Cutting a 2×6 ladder into fragments: lower bounds in the attractive Hubbard model

The 12 sites have one orbital each, and the 16 bonds are 1–2–3–4–5–6, 7–8–9–10–11–12, 1–7, 2–8, 3–9, 4–10, 5–11 and 6–12. The Hamiltonian is H = −t Σ hᵢⱼ + U Σ nᵢ↑nᵢ↓, where hᵢⱼ = Σσ (c†ᵢσ cⱼσ + h.c.) hops along a bond. Here t = 1 and U = −2, so energies are in units of t.

We bound E₀, the lowest energy of this finite lattice model with 10 electrons, using interacting pieces of at most six sites.

Bounds are rounded outwards (lower ones down, upper ones up). Gaps and percentages come from the printed numbers.

From above, the best determinant found gives −19.967 and a Lanczos vector of spin 0 over 627,264 determinants gives E₀ ≤ −20.763, with a hopping energy of −14.8. For a lower bound, put xᵢ = nᵢ − 1 and qᵢ = xᵢ²/2. Since Σxᵢ = −2, the on-site terms equal −2Σqᵢ + 2, and any multiple μ(Σxᵢ + 2) can be subtracted. If H is cut into pieces, E₀ is at least the sum of their lowest eigenvalues, each taken over all electron numbers N and spins S (Anderson's bound).

Start with the connected triples. Each term is shared equally among those of the 28 pieces that contain it. Here μ = 0, which leaves a constant of 2. Like pieces share a row.

piece | how many | N, S | energy ≥
−(1/3)h₁₂ − (1/4)h₂₃ − (1/2)q₁ − (1/4)q₂ − (2/9)q₃ | 4 | 2, 0 or 4, 0 | −1.1395
−(1/3)h₁₂ − (1/2)h₁₇ − (1/2)(q₁ + q₇) − (1/4)q₂ | 4 | 2, 0 or 4, 0 | −1.5823
−(1/3)h₁₂ − (1/4)h₂₈ − (1/2)q₁ − (1/4)(q₂ + q₈) | 4 | 2, 0 or 4, 0 | −1.1500
−(1/4)(h₂₃ + h₃₄) − (1/4)q₂ − (2/9)(q₃ + q₄) | 8 | 2, 0 or 4, 0 | −0.9232
−(1/4)(h₂₃ + h₂₈) − (1/4)(q₂ + q₈) − (2/9)q₃ | 4 | 2, 0 or 4, 0 | −0.9312
−(1/4)(h₃₄ + h₃₉) − (2/9)(q₃ + q₄ + q₉) | 4 | 2, 0 or 4, 0 | −0.9134

So E₀ ≥ 2 − 4×1.1395 − 4×1.5823 − 4×1.1500 − 8×0.9232 − 4×0.9312 − 4×0.9134 = −28.2512. The pieces' ground states disagree: ⟨h₁₂⟩ is 1.07 in {1, 2, 7} but 1.53 in {1, 2, 8} (the symmetry-averaged trial state has 0.84), and ⟨q₂⟩ is 0.287 in {2, 3, 8} but 0.396 in {1, 2, 7} (the trial state has 0.334). Moving a little of a term to the piece where it contributes the higher energy raises the sum.

The next table tunes the shares, then adds a free-electron piece that spans the whole graph (its minimum is −Σ|one-electron levels|), and then lets overlapping pieces trade terms Sᵢ·Sⱼ, xᵢxⱼ and longer hops that cancel in the sum. Each entry has its own tuned μ. A piece that lies inside a larger one is dropped.

pieces | how many | sites in each | equal | tuned | free piece | trades | gap/hopping energy | seconds
bonds | 16 | 2 | −33.55 | −32.80 | −24.42 | −24.42 | 25% | 0.5
stars (a site and its neighbours) | 12 | 3–4 | −25.62 | −24.20 | −23.05 | −22.68 | 13% | 0.6
connected triples | 28 | 3 | −28.26 | −27.24 | −23.63 | −23.36 | 18% | 1.2
squares | 5 | 4 | −24.70 | −24.43 | −22.82 | −22.74 | 13% | 0.5
connected sets of four | 43 | 4 | −27.30 | −22.90 | −22.52 | −22.15 | 9.4% | 5.2
fused squares (joined in pairs where they share a bond) | 4 | 6 | −22.35 | −21.65 | −21.61 | −21.37 | 4.1% | 7.1
bonds with all their neighbours | 10 | 6 | −23.80 | −21.65 | −21.61 | −21.36 | 4.0% | 29

For the bonds with all their neighbours, the three steps remove 71%, 1% and 8% of the equal shares' gap.

Here is a whole certificate on the fused squares, with the shares from the column “free piece” rounded. Here μ = −0.43, which leaves a constant of 2.86. Copies are images under the symmetries of H. A piece's slack is its mean in the symmetry-averaged trial state less its bound.

piece | copies | N, S | energy ≥ | slack
−0.89(h₁₂ + h₇₈) − 0.93h₁₇ − 0.47(h₂₃ + h₈₉) − 0.76h₂₈ − 0.11h₃₉ − 2(q₁ + q₇) − 1.93(q₂ + q₈) + 0.16(q₃ + q₉) + 0.38(x₁ + x₇) + 0.24(x₂ + x₈) + 0.17(x₃ + x₉) | 2 | 4, 0 | −7.206 | 0.123
−0.34(h₂₃ + h₈₉) − 0.12h₂₈ − 0.38(h₃₄ + h₉,₁₀) − 0.51h₃₉ − 0.19h₄,₁₀ − 0.07(q₂ + q₈) − 1.72(q₃ + q₉) − 0.44(q₄ + q₁₀) + 0.13(x₂ + x₈) + 0.12(x₃ + x₉) + 0.1(x₄ + x₁₀) | 2 | 4, 0 | −3.795 | 0.243
−0.11(h₁₂ + h₅₆ + h₇₈ + h₁₁,₁₂) − 0.07(h₁₇ + h₆,₁₂) − 0.19(h₂₃ + h₃₉ + h₄₅ + h₄,₁₀ + h₈₉ + h₁₀,₁₁) − 0.12(h₂₈ + h₅,₁₁) − 0.24(h₃₄ + h₉,₁₀) + 0.05(x₁ + x₆ + x₇ + x₁₂) + 0.06(x₂ + x₅ + x₈ + x₁₁) + 0.04(x₃ + x₄ + x₉ + x₁₀) | 1 | free | −2.499 | 0.147

So E₀ ≥ 2.86 − 2×7.206 − 2×3.795 − 2.499 = −21.641. The slacks of all copies add up to 0.879, which is this certificate's gap up to rounding, and 55% of that lies in the piece on {2, 3, 4, 8, 9, 10} and its image. The best entry in the table of all the cuts gives −21.36 ≤ E₀ ≤ −20.763.